Raising a lower bound a few operators at a time: the π electrons of triplet oxyallyl

Triplet oxyallyl (C₃H₄O, SMILES O=C([CH2])[CH2], with its heavy atoms numbered from the left). Bond lengths in Å: O–C2 1.25. We keep 4 electrons in 4 atom-centred combinations of ROHF/cc-pVDZ orbitals of the triplet, and freeze the other 26. They are 1 = p(O), 2 = p(C2), 3 = p(C3), 4 = p(C4).

Let a_p and b_p remove an up and a down electron from orbital p, and E_pq = a_p†a_q + b_p†b_q. Then H = Σ h_pq E_pq + ½ Σ (pq|rs) (E_pq E_rs − δ_qr E_ps) is defined by these rounded integrals, with h_pq = h_qp and (pq|rs) = (qp|rs) = (rs|pq). Any others are set to zero. That can drop small repulsion integrals, apart from their mean field, which we add to h. With that and the rounding, this H is only a model of the active space. Energies are in millihartree.
h11 = −1476, h22 = −1361, h33 = −1082, h44 = −1082, h12 = −153, h13 = 12, h14 = 12, h23 = −115, h24 = −115, h34 = 8
(11|11) = 792, (11|22) = 372, (11|33) = 216, (11|44) = 216, (22|22) = 658, (22|33) = 317, (22|44) = 317, (33|33) = 569, (33|44) = 200, (44|44) = 569
(12|12) = 6, (23|23) = 5, (24|24) = 5
(11|12) = −8, (11|13) = 5, (11|14) = 5, (11|23) = −8, (11|24) = −8, (22|12) = −9, (22|23) = −11, (22|24) = −11, (33|12) = −5, (33|13) = 5, (33|23) = −2, (33|24) = −4, (33|34) = 3, (44|12) = −5, (44|14) = 5, (44|23) = −4, (44|24) = −2, (44|34) = 3

E₀ is the lowest energy of this finite-basis H for N↑ = 3 up and N↓ = 1 down electrons. Write u_p = a_p†a_p and d_p = b_p†b_p for the occupations. ⟨H⟩ is linear in the moments, the expectation values of normal-ordered products, which make up the reduced density matrices (RDMs). As H is real, we can take the state to be real, so that a product and its adjoint have the same moment. Minimizing ⟨H⟩ over all values of the moments that meet a chosen set of necessary conditions is a semidefinite program, and gives a lower bound (the variational 2-RDM method, or bootstrap).

The N-representability conditions that we impose are:
- Sum rules: ⟨(N↑ − 3)X⟩ = ⟨(N↓ − 1)X⟩ = 0, where X is 1, a_p†a_q or b_p†b_q.
- Box bounds: a product of occupations has a moment between 0 and 1, and any other moment is within ±0.5.
- ⟨A†A⟩ ≥ 0 for each single operator A that is a product of one or two creators or annihilators.
- The square O†O has ⟨O†O⟩ ≥ 0 for every real combination O of the operators in a chosen basis, so that their moment matrix ⟨A†B⟩ is positive semidefinite. It has a block for each way of changing N↑ and N↓: a†a (with b†b and 1), a†b, b†a, aa, ba, bb, a†a†, a†b†, b†b†, a, b, a† and b†. Complete blocks give the P (pair), Q (hole pair) and G (particle–hole) conditions.

This H is small enough to diagonalize, so we do that first. To make a trial state, we take the main kets of the exact lowest state, and optimize and round their amplitudes. This trial state, which we don't normalize, gives an upper bound. In its kets, pq creates the singlet pair a_p†b_q† + a_q†b_p†, pp creates a_p†b_p†, and a lone p creates a_p†.
ψ = 200|11 3 4⟩ + 147|12 3 4⟩ + 99|22 1 3⟩ − 99|22 1 4⟩ + 85|22 3 4⟩ − 78|11 2 3⟩ + 78|11 2 4⟩ − 76|33 1 4⟩ + 76|44 1 3⟩ − 63|23 1 4⟩ + 63|24 1 3⟩ − 31|33 1 2⟩ + 31|44 1 2⟩ − 22|33 2 4⟩ + 22|44 2 3⟩
Its energy is U ≈ −3706.201, and its correlation energy, counted from the determinant of its most occupied natural orbitals, is 38. The orbitals hold 1.22, 0.87, 0.95 and 0.95 electrons, each rounded separately. By the gap we mean U minus the lower bound, and by a gain or loss a rise or fall of the lower bound. We also solve with complete blocks beforehand, and use that bound and E₀ to judge our progress and decide when to stop.

We start with an empty basis. The bound is then −4444.

At each step we look for single operators or small groups that would rule out the current minimizer, and shortlist them, mainly by cheap estimates that use ψ. We try each candidate by solving again, and keep the one that raises the bound most per operator. Those that we show or work through are picked afterwards: the winner, and a sample that favours large gains and violations. Choices are made before rounding, and ties or very near ties are broken arbitrarily. Gains, losses and computed bounds follow from the rounded gaps, so a very small gain or loss shows as zero. Moments, matrix entries, weights and other diagnostics are each rounded from unrounded values, so they can disagree in the last digits, or show as zero when small. Numbers are computed in floating point unless they are called proved. Proved bounds are rounded outwards, and the windows between them come from the printed numbers, as do percentages. By the minimizer we mean the optimal moments, taken near their analytic centre if they aren't unique.

The dual solution is a certificate: it writes ⟨H⟩ as the bound plus nonnegative terms, such as weighted squares. A term's slack is its value in ψ, so the slacks add up to the gap and show where the bound, or ψ, falls short. In a tight certificate, an operator's square can therefore have a large weight only if the operator nearly annihilates ψ. A certificate's split into squares isn't unique, so squares that we quote in different places can come from different splits.

Step 1. The gap is 738. We try 22 candidates, and show 12.
Terms with most slack, taking at most one from each block: 242(0.5 − ⟨b2†b3⟩) has 82; 242(0.5 − ⟨b2†b4⟩) has 82; 336(0.5 − ⟨b1†b2⟩) has 28.
(a) The minimizer has ⟨d4a2†a4⟩ = −0.5 (0.02 in ψ; coefficient −4 in ⟨H⟩, counting every term with this moment), ⟨d4⟩ = 0.50 (0.06 in ψ), ⟨u2⟩ = 1 (0.36 in ψ), ⟨u4⟩ = 0.50, ⟨u2d4⟩ = 0.50, ⟨u4d4⟩ = 0 and ⟨a2†a4⟩ = 0.5. For O = a2†b4† + a4†b4†,
⟨O†O⟩ = [1 − ⟨u2⟩ − ⟨d4⟩ + ⟨u2d4⟩] + [1 − ⟨u4⟩ − ⟨d4⟩ + ⟨u4d4⟩] + 2[⟨d4a2†a4⟩ − ⟨a2†a4⟩] = 0.00 + 0.00 − 2.00 = −2.00, against 0.24 in ψ.
Adding a2†b4† and a4†b4† would constrain ⟨a2†a4⟩ and ⟨d4a2†a4⟩, whose box-bound terms have slack 22 + 2 = 24. They gain 8. The new minimizer satisfies this square mainly by moving ⟨d4a2†a4⟩ from −0.5 to 0.5.
(b) The minimizer has ⟨b1†b3⟩ = −0.5 (0.13 in ψ; coefficient 24 in ⟨H⟩), ⟨b1†b4⟩ = −0.5 (0.13 in ψ; coefficient 24 in ⟨H⟩), ⟨b3†b4⟩ = −0.5 (0.05 in ψ; coefficient 16 in ⟨H⟩), ⟨d1⟩ = 0, ⟨d2⟩ = 0, ⟨d3⟩ = 0.50, ⟨b1†b2⟩ = 0.5, ⟨b2†b3⟩ = 0.5 and ⟨b2†b4⟩ = 0.5. For O = b1 − b2 + 0.8 b3 + 0.8 b4,
⟨O†O⟩ = ⟨d1⟩ + ⟨d2⟩ + 0.64⟨d3⟩ + 0.64⟨d4⟩ − 2⟨b1†b2⟩ + 1.6⟨b1†b3⟩ + 1.6⟨b1†b4⟩ − 1.6⟨b2†b3⟩ − 1.6⟨b2†b4⟩ + 1.28⟨b3†b4⟩ = 0.64 (diagonal) − 4.84 (cross terms) = −4.20, against 0.09 in ψ.
Adding b1, b2, b3 and b4 would constrain ⟨b2†b3⟩, ⟨b2†b4⟩, ⟨b1†b2⟩, ⟨b1†b3⟩ and 2 more, whose box-bound terms have slack 82 + 82 + 28 + 15 + 24 = 231. They gain 233.
(c) The minimizer has ⟨d2d3⟩ = 0. For O = d2 − 0.6 b2†b3,
⟨O†O⟩ = ⟨d2⟩ + 0.36[⟨d3⟩ − ⟨d2d3⟩] − 1.2⟨b2†b3⟩ = 0.00 + 0.18 − 0.60 = −0.42, against 0.34 in ψ.
Adding d2 and b2†b3 would constrain ⟨b2†b3⟩, whose box-bound term has slack 82. They gain 6.
Gains from other candidates: d1 and b1†b2 → 6; b4†b1, b4†b2, b4†b3 and d4 → 34; b1a1, b2a1, b1a2 and b2a2 → 64; a2†b3† and a3†b3† → 8; a2†b4†, a4†b2† and a4†b4† → 13; b1 and b2 → 6; b1, b2 and b3 → 113; b2 and b3 → 6; a1† and a2† → 6.
We keep b1, b2, b3 and b4. The operator b2 − 1.2 b1 takes an electron from the antibonding combination of p(C2) and p(O), φ2 − 1.2φ1 (where φ_p is orbital p), which holds only 0.020 down electrons. So its square averages to only 0.048 in ψ, against 0.51 for b2 alone. The new certificate has b2 in the square of b2 − 0.74 b1 − 0.56 b3 − 0.56 b4, with weight 228.

Step 2. The gap is 505. We try 22 candidates, and show 4.
The off-diagonal moments that lower the minimizer's energy most, relative to ψ, are ⟨a1†a2⟩ = 0.5 (0.28 in ψ; coefficient −306 in ⟨H⟩), ⟨a2†a3⟩ = 0.5 (0.25 in ψ; coefficient −230 in ⟨H⟩), ⟨a2†a4⟩ = 0.5 (0.25 in ψ; coefficient −230 in ⟨H⟩) and ⟨b2†b3⟩ = 0.25 (0.16 in ψ; coefficient −230 in ⟨H⟩).
Gains from some candidates: a2†a1 and a4†a1 → 26; a2†b4†, a4†b2† and a4†b4† → 13; a2† and a3† → 41; a2† and a4† → 41.
A larger group can help where its members can't. So when progress is slow, we may also add many of a block's operators at once, and repeatedly drop those that the certificate needs least. Of the groups along the way that are small enough for one step (never over 14) and keep over 15% of the gain that the pruning starts with, we take the one that gains most per operator. Blocks that are hardly violated or lack fewer than four operators are left out. A dash means that the operators added gain too little to be worth pruning, or that pruning left no such group.
block | lowest eigenvalue if complete | missing operators | gain from all | group left by pruning | its gain | per operator
a†a | −3.1 | 33 | 501 | 1, u1, a1†a2, u2, a2†a3, a2†a4, a3†a2, a4†a2, u4, d1, b1†b2, b2†b1, d2 | 341 | 26
a†b | −2.0 | 16 | 493 | a1†b1, a1†b2, a1†b3, a1†b4, a2†b1, a2†b2, a2†b3, a2†b4, a4†b1, a4†b2, a4†b3, a4†b4 | 297 | 25
b†a | −2.1 | 16 | 181 | b1†a1, b1†a2, b1†a4, b2†a1, b2†a2, b2†a4, b3†a1, b3†a2, b3†a3, b3†a4, b4†a1, b4†a2, b4†a3, b4†a4 | 115 | 8.2
aa | −0.70 | 6 | 111 | a2a1, a3a1, a4a1, a3a2, a4a2, a4a3 | 111 | 19
ba | −1.9 | 16 | 249 | b1a1, b2a1, b1a2, b2a2, b3a2, b4a2, b1a3, b2a3, b1a4, b2a4 | 107 | 11
bb | −0.71 | 6 | 8 | – | – | –
a†b† | −1.9 | 16 | 396 | a1†b1†, a1†b2†, a1†b3†, a1†b4†, a2†b1†, a2†b2†, a2†b3†, a2†b4†, a4†b1†, a4†b2†, a4†b3†, a4†b4† | 216 | 18
b†b† | −0.59 | 6 | 8 | – | – | –
a | −0.77 | 4 | 60 | a1, a2, a3, a4 | 60 | 15
a† | −0.38 | 4 | 198 | a1†, a2†, a3†, a4† | 198 | 50
We keep a1†, a2†, a3† and a4†.

Step 3. The gap is 307. We try 24 candidates, and show 5.
Slack in each block or other part of the certificate, leaving out any that rounds to zero: box bounds 171, single operators 95, b 18, a† 23.
Off the diagonal, the energy is lowered most by ⟨b2†b3⟩ = 0.26 (0.16 in ψ; coefficient −230 in ⟨H⟩), ⟨b2†b4⟩ = 0.26 (0.16 in ψ; coefficient −230 in ⟨H⟩), ⟨a1†a2⟩ = 0.34 (0.28 in ψ; coefficient −306 in ⟨H⟩) and ⟨u2b2†b3⟩ = 0.5 (0.06 in ψ; coefficient −22 in ⟨H⟩).
Gains from some candidates: a3†a2, d1 and b2†b3 → 11; a1†b2, a2†b2, a3†b2 and a4†b2 → 26; a1†b1† and a2†b2† → 6; a2†b3†, a3†b2† and a3†b3† → 12; a2†b4†, a4†b2† and a4†b4† → 12.
We again try pruning whole blocks.
block | lowest eigenvalue if complete | missing operators | gain from all | group left by pruning | its gain | per operator
a†a | −3.2 | 33 | 303 | 1, u1, u2, a2†a3, a2†a4, a3†a2, a4†a2, d1, b1†b2, b2†b1, d2 | 135 | 12
a†b | −2.1 | 16 | 295 | a1†b1, a1†b2, a1†b3, a1†b4, a2†b1, a2†b2, a2†b3, a2†b4, a3†b1, a3†b2, a4†b1, a4†b2, a4†b3, a4†b4 | 215 | 15
b†a | −1.8 | 16 | 125 | b1†a1, b1†a2, b1†a4, b2†a1, b2†a2, b2†a4, b3†a1, b3†a2, b3†a3, b3†a4, b4†a1, b4†a2, b4†a3, b4†a4 | 77 | 5.5
aa | −0.34 | 6 | 4 | – | – | –
ba | −1.8 | 16 | 196 | b1a1, b2a1, b3a1, b4a1, b1a2, b2a2, b3a2, b4a2, b1a3, b2a3, b4a3, b1a4, b2a4, b4a4 | 155 | 11
bb | −0.71 | 6 | 8 | – | – | –
a†a† | −0.34 | 6 | 4 | – | – | –
a†b† | −1.8 | 16 | 198 | a1†b1†, a1†b2†, a1†b3†, a1†b4†, a2†b1†, a2†b2†, a2†b3†, a2†b4†, a3†b3†, a3†b4†, a4†b1†, a4†b2†, a4†b3†, a4†b4† | 137 | 10
b†b† | −0.59 | 6 | 8 | – | – | –
We keep a1†b1, a1†b2, a1†b3, a1†b4, a2†b1, a2†b2, a2†b3, a2†b4, a3†b1, a3†b2, a4†b1, a4†b2, a4†b3 and a4†b4.

Step 4. The gap is 91.8. We try 22 candidates, and show 8.
(a) The minimizer has ⟨u2b2†b4⟩ = 0.29 (0.06 in ψ; coefficient −22 in ⟨H⟩), ⟨u2d2⟩ = 0.07 and ⟨u2d4⟩ = 0.05. For O = b2a2 − b4a2,
⟨O†O⟩ = ⟨u2d2⟩ + ⟨u2d4⟩ − 2⟨u2b2†b4⟩ = 0.07 + 0.05 − 0.58 = −0.46, against 0.050 in ψ.
Adding b2a2 and b4a2 gains 8.4.
(b) The minimizer has ⟨d4a2†a3⟩ = 0.5 (0.01 in ψ; coefficient −8 in ⟨H⟩), ⟨d4⟩ = 0.07 and ⟨u3d4⟩ = 0.07. For O = a2†b4 + a3†b4,
⟨O†O⟩ = [⟨d4⟩ − ⟨u2d4⟩] + [⟨d4⟩ − ⟨u3d4⟩] − 2⟨d4a2†a3⟩ = 0.02 + 0.00 − 1.00 = −0.98, against 0.01 in ψ.
Adding a3†b4 gains 15.0.
(c) The minimizer has ⟨d3a1†a3⟩ = −0.5 (−0.01 in ψ; coefficient 10 in ⟨H⟩), ⟨d3⟩ = 0.23, ⟨u1d3⟩ = 0.23 and ⟨u3d3⟩ = 0.00. For O = a1†b3 − 0.8 a3†b3,
⟨O†O⟩ = [⟨d3⟩ − ⟨u1d3⟩] + 0.64[⟨d3⟩ − ⟨u3d3⟩] + 1.6⟨d3a1†a3⟩ = 0.00 + 0.15 − 0.80 = −0.65, against 0.004 in ψ.
Adding a3†b3 gains 57.9.
Gains from other candidates: b2†b3, b4†b2 and b4†b3 → 7.4; b2a2 and b3a2 → 32.3; a2†b2† and a3†b2† → 22.2; a3†b1† and a3†b3† → 19.3; a3†b2† and a3†b3† → 38.0.
We keep a3†b3, which flips the spin in p(C3).

In tables, O combines the new operators, and perhaps some already in the basis, so that its square has a negative average at the minimizer.

Step 5. The gap is 33.9. We try 22 candidates, and show 7.
Off the diagonal, the energy is lowered most by ⟨b2†b4⟩ = 0.22 (0.16 in ψ; coefficient −230 in ⟨H⟩), ⟨a2†a3⟩ = 0.29 (0.25 in ψ; coefficient −230 in ⟨H⟩) and ⟨d1b2†b3⟩ = 0.5 (0.00 in ψ; coefficient −16 in ⟨H⟩).
The minimizer has ⟨u2b2†b4⟩ = 0.31 (0.06 in ψ; coefficient −22 in ⟨H⟩), ⟨u2d2⟩ = 0.10 and ⟨u2d4⟩ = 0.07. For O = b2a2 − b4a2,
⟨O†O⟩ = ⟨u2d2⟩ + ⟨u2d4⟩ − 2⟨u2b2†b4⟩ = 0.10 + 0.07 − 0.62 = −0.45, against 0.050 in ψ.
Adding b2a2 and b4a2 gains 8.9.
Other candidates:
add | O | ⟨O†O⟩ | in ψ | gain
d1, b2†b4 | b2†b4 − 0.8 d1 | −0.53 | 0.30 | 2.7
b3†b2, b3†b4 | b3†b4 − 0.8 b3†b2 | −0.74 | 0.13 | 4.0
a3†b4 | a2†b4 + a3†b4 | −0.89 | 0.010 | 21.9
b2b1, b3b1 | b2b1 − b3b1 | −1.0 | 0 | 4.0
b2b1, b4b1 | b2b1 − b4b1 | −1.0 | 0 | 4.0
a1†a2†, a1†a4† | a1†a2† − a1†a4† | −0.53 | 0 | 2.1
We keep a3†b4, which moves an electron from p(C4) to p(C3) and flips its spin. To see why a3†b4 and a3†b2 go together, note that a3†b4|44 1 2⟩ = −a3†b2|22 1 4⟩. These kets have amplitudes 31 and −99 in ψ, so they cancel in a3†b4 − 0.31 a3†b2. Its square averages to less than 0.000001 in ψ, against 0.0049 for a3†b4 alone. The new certificate has a3†b4 in the square of a3†b4 − 0.2 a3†b2 + 0.18 a2†b4 + 0.03 a3†b1 + …, with weight 697.

Step 6. The gap is 12.01. We try 22 candidates, and show 9.
Terms with most slack: 4.0(0.5 − ⟨d1b2†b3⟩) has 2.0; 4.0(0.5 − ⟨d1b2†b4⟩) has 2.0; 4.0(0.5 + ⟨d3b2†b4⟩) has 2.0.
(a) The minimizer has ⟨d1b2†b4⟩ = 0.5 (0.00 in ψ; coefficient −16 in ⟨H⟩), ⟨d1d2⟩ = 0 and ⟨d1d4⟩ = 0. For O = b2b1 − b4b1,
⟨O†O⟩ = ⟨d1d2⟩ + ⟨d1d4⟩ − 2⟨d1b2†b4⟩ = 0.00 + 0.00 − 1.00 = −1.00, against 0 in ψ.
Adding b2b1 and b4b1 would constrain ⟨d1b2†b4⟩, whose box-bound term has slack 2.0. They gain 4.00.
(b) The minimizer has ⟨d3b2†b4⟩ = −0.5 (0.00 in ψ; coefficient −8 in ⟨H⟩), ⟨d4b2†b3⟩ = −0.5 (0.00 in ψ; coefficient −8 in ⟨H⟩), ⟨d3⟩ = 0.06, ⟨d4⟩ = 0.06, ⟨d2d4⟩ = 0, ⟨d3d4⟩ = 0 and ⟨b3†b4⟩ = 0.05. For O = b2†b4 + 0.7 d3 − 0.7 b3†b4,
⟨O†O⟩ = [⟨d4⟩ − ⟨d2d4⟩] + 0.49⟨d3⟩ + 0.49[⟨d4⟩ − ⟨d3d4⟩] + 1.4⟨d3b2†b4⟩ + 1.4⟨d4b2†b3⟩ − 0.98⟨b3†b4⟩ = 0.06 + 0.03 + 0.03 − 0.70 − 0.70 − 0.05 = −1.33, against 0.06 in ψ.
Adding b2†b4, d3 and b3†b4 would constrain ⟨d3b2†b4⟩ and ⟨d4b2†b3⟩, whose box-bound terms have slack 2.0 + 2.0 = 4.0. They gain 7.80.
(c) The minimizer has ⟨d1b2†b3⟩ = 0.5 (0.00 in ψ; coefficient −16 in ⟨H⟩), ⟨d1d3⟩ = 0 and ⟨d1b3†b4⟩ = 0. For O = b2b1 − 0.7 b3b1 − 0.7 b4b1,
⟨O†O⟩ = ⟨d1d2⟩ + 0.49⟨d1d3⟩ + 0.49⟨d1d4⟩ − 1.4⟨d1b2†b3⟩ − 1.4⟨d1b2†b4⟩ + 0.98⟨d1b3†b4⟩ = 0.00 + 0.00 + 0.00 − 0.70 − 0.70 + 0.00 = −1.40, against 0 in ψ.
Adding b2b1, b3b1 and b4b1 would constrain ⟨d1b2†b3⟩ and ⟨d1b2†b4⟩, whose box-bound terms have slack 2.0 + 2.0 = 4.0. They gain 8.00.
Gains from other candidates: a2†a1 and a3†a1 → 1.93; b2†b4, b3†b2 and b3†b4 → 7.85; b4†b2 and b4†b3 → 3.92; b2b1 and b3b1 → 4.00; b3b2, b4b2 and b4b3 → 8.00; a1†a2† and a1†a3† → 1.99.
We keep b2b1, b3b1 and b4b1. The new certificate has b2b1 in the square of b2b1 − 0.004 b3b1 + …, with weight 910, and its cross terms with b2b1 supply −8.0 of the coefficient −16 of ⟨d1b2†b3⟩ in ⟨H⟩.

With 27 operators added, the bound is −3710.21 and the gap is 4.01. We stop here to keep the program small.

Gains from completing one block: a†a → 4.00; b†a → 0.00; aa → 3.49; ba → 0.00; bb → 0.00; a†a† → 4.00; a†b† → 0.00; b†b† → 0.00.
Completing every block, which gives all of P, Q and G, would leave a gap of 0.009. Adding the T1 and T2 conditions as well, ⟨O†O + OO†⟩ ≥ 0 for every cubic O, would leave 0.009.

A cheaper search takes the candidate with the highest score per operator at each step, without trying the others. Let −v be the lowest eigenvalue that the candidate's block would have at the minimizer, and s the average in ψ of that eigenvector's square. From the same start, each score picks up to 22 operators, and stops sooner if it finds no candidate that fits. These are its picks, and the gap after each:
By the violation v: a2†b3† and a3†b3† → 730; a1†b3† → 727; a4†b3† → 724; a3†b2† → 717; a4†b2† → 714; a1†b2† → 704; a2†b4† and a4†b4† → 685; a3†b4† → 669; a1†b4† → 655; a2†b2† → 626; b1†a1, b1†a2, b1†a3 and b1†a4 → 479; a2†b1† → 473; a1†b1† → 407; a3†b1† → 397; a4†b1† → 378; b3†b2 and b3†b4 → 371.
By the relative violation v/(v + s): b2b1 and b3b1 → 734; b4b1 → 730; a3†b4 and a4†b4 → 727; a1†b4 → 722; a1†b3 → 722; a3†b3 → 717; a4†b3 → 714; a3†b2 → 712; a4†b2 → 702; a3†b1 → 702; a4†b1 → 691; a1†b1 → 681; a2†b1 → 670; a1†b2 → 634; a2†b2 → 540; a2†b3 → 404; a2†b4 → 4.01; a1†a2† and a1†a3† → 2.019; a1†a4† → 0.009.
By their product v²/(v + s): a2†b3† and a3†b3† → 730; a1†b3† → 727; a4†b3† → 724; a3†b2† → 717; a4†b2† → 714; a1†b2† → 704; a2†b4† and a4†b4† → 685; a3†b4† → 669; a1†b4† → 655; a2†b2† → 626; b1†a1, b1†a2, b1†a3 and b1†a4 → 479; a1†b1† and a2†b1† → 407; a3†b1† → 397; a4†b1† → 378; b3†b2 and b3†b4 → 371.
The search above, which also added many operators at once and pruned them, left 91.8 after 22 operators.

For a proof in whole numbers, we take the conditions that we chose, and leave out operators or split blocks wherever that loses little. We then search for whole numbers near their sum-of-squares certificate for 4⟨H⟩, by lattice reduction and simulated annealing. Each Gram matrix Z below is given by its lower triangle. It is positive semidefinite, since in Gaussian elimination every pivot is positive, and so Σ Z_AB ⟨A†B⟩ ≥ 0.

a1†b3: 4021
a1†b4: 56 4021
a1†b2: −528 −528 3729
a3†b4: 0 −48 0 2789
a4†b3: −48 0 0 0 2789
a3†b2: 0 0 −48 −544 0 2653
a4†b2: 0 0 −48 0 −544 −32 2653
a2†b3: 672 0 0 0 508 −20 0 2389
a2†b4: 0 672 0 508 0 0 −20 56 2389
a3†b1: 0 0 0 88 0 −700 0 0 0 2325
a4†b1: 0 0 0 0 88 0 −700 0 0 −32 2325
a2†b1: 0 0 −24 0 0 0 0 88 88 524 524 1769
a2†b2: 0 0 688 0 0 536 536 −516 −516 0 0 −684 1357
a1†b1: 68 68 −688 0 0 0 0 0 0 −68 −68 684 −24 1317
a3†b3: −68 0 0 44 −44 −552 0 500 0 68 0 0 −20 0 1313
a4†b4: 0 −68 0 −44 44 0 −552 0 500 0 68 0 −20 0 0 1313
Pivots: 4021, 4020, 3592, 2788, 2788, 2546, 2546, 2175, 2173, 2139, 2138, 1501, 359, 260, 540, 7.1

b2b1: 7266
b4b1: −16 7219
b3b1: −16 0 7194
Pivots: 7266, 7219, 7194

Single squares, with |O|² = O†O: 152|a1†a2†|²
Sum rules: (N↑ − 3)(−3528 + 464 u1 − 40 a1†a2 + 848 u2 − 32 a2†a3 − 32 a2†a4 + 400 u3 + 400 u4 + 3189 d1 − 1440 b1†b2 + 176 b1†b3 + 176 b1†b4 + 3921 d2 − 1120 b2†b3 − 1120 b2†b4 + 3589 d3 + 112 b3†b4 + 3589 d4) + (N↓ − 1)(−4073 + 1296 u1 + 1304 a1†a2 − 96 a1†a3 − 96 a1†a4 + 68 u2 + 984 a2†a3 + 984 a2†a4 − 64 a3†a4 − 10316 d1 − 40 b1†b2 − 2736 d2 − 32 b2†b3 − 32 b2†b4 − 3226 d3 − 3227 d4)
Subtract the averages of all these from 4⟨H⟩. For example, these coefficients of 4⟨H⟩ split as follows:
⟨a1†a2⟩: −1224 = −1224 (sum rules)
⟨a2†a3⟩: −920 = −920 (sum rules)
⟨a2†a4⟩: −920 = −920 (sum rules)
⟨b1†b2⟩: −1224 = −5544 (a†b) + 4320 (sum rules)
⟨b2†b3⟩: −920 = −4280 (a†b) + 3360 (sum rules)
⟨b2†b4⟩: −920 = −4280 (a†b) + 3360 (sum rules)
⟨u1a2†a3⟩: −64 = −32 (sum rules) − 32 (remainder)
⟨u1a2†a4⟩: −64 = −32 (sum rules) − 32 (remainder)
⟨u1b1†b2⟩: −64 = 1376 (a†b) − 1440 (sum rules)
The remainder is −14809 + 7250⟨d1d2⟩ + 7212⟨d1d3⟩ + 7188⟨d1d4⟩ + 7210⟨d2d3⟩ + 7211⟨d2d4⟩ + 7253⟨d3d4⟩ − 32⟨u1a2†a3⟩ − 32⟨u1a2†a4⟩, which by the box bounds is at least −14841.
So E₀ ≥ −14841/4. The computed bound was −3710.21, so this shorter proof gives up 0.04.

With the trial state, we have proved −3710.25 ≤ E₀ ≤ −3706.20, a window of 4.05, or 11% of ψ's correlation energy. Our earlier diagonalization gave E₀ ≈ −3706.21, so the lower bound is off by 4.04 and the upper by 0.01.